The saturation field of a spin-½ Heisenberg strip with two sites, one pentagon and one hexagon per cell

Each cell n ∈ ℤ has spins aₙ and bₙ of length ½ (ħ = 1), and

H = H₀ − h Sᶻ_total, with H₀ = Σₙ [aₙ·aₙ₊₁ + 1.5 (aₙ·bₙ₊₁ + bₙ·aₙ₊₂)].

Bracket h_sat, the least h at which the polarized state is a ground state.

Upper bounds are rounded up, after adding a tiny safety margin.

The polarized state has ⟨H₀⟩ = 1/4 + 2 × 1.5 × 1/4 = 1 per cell. A magnon (one spin lowered by a step) of momentum k costs an eigenvalue of h + T, where the Hermitian matrix T has

T_aa = −2.5 + cos k, T_bb = −1.5, T_ab = 0.75 (e^(ik) + e^(−2ik)).

With u = cos k, det(h + T) = h² + uh − 4h − 4.5u³ + 1.875u + 2.625. This is h(h − 3) at k = 0 and (h − 3.5)(h − 1.5) at k = π. Over all k, the largest root in h occurs at k ≈ 0.729π. Below it a magnon lowers the energy, so h_sat ≥ h₁ ≈ 3.98761.

For each spin let ν = ½ − Sᶻ and β = S⁺. Then, summing the quadratic form over sites, H = const + β†(h + T)β + V, with

V = Σₙ [ν(aₙ)ν(aₙ₊₁) + 1.5 [ν(aₙ)ν(bₙ₊₁) + ν(bₙ)ν(aₙ₊₂)]].

Every part is nonnegative at h₁, so h_sat = h₁ exactly.

For comparison, H is the sum of the translates of

K = (1/2) (a₁·a₂ + a₂·a₃) + (3/2) (a₁·b₂ + b₁·a₃) − h[(1/3) (aᶻ₁ + aᶻ₂ + aᶻ₃) + (1/2) (bᶻ₁ + bᶻ₂)],

whose polarized state lies below all its states with 1, 2, 3 and 4 magnons beyond h ≈ 4.50000, 4.331, 2.829 and 1.061 respectively (no larger number needs more than the highest of these), so h_sat ≤ 4.50001. Adding to K the best terms that cancel between translates gives 3.98762.

With coupling g on aₙ·bₙ₊₁ + bₙ·aₙ₊₂, the cluster a₁…a₄ confirms each h₁ as h_sat to 0.00001:

g | h₁ | reached at
−1.5 | 0.9876 | k ≈ 0.729π
0.375 | 2.375 | k = π
0.75 | 2.7603 | k ≈ 0.871π
2.25 | 5.4039 | k ≈ 0.703π
3 | 6.8636 | k ≈ 0.692π
4.5 | 9.8245 | k ≈ 0.682π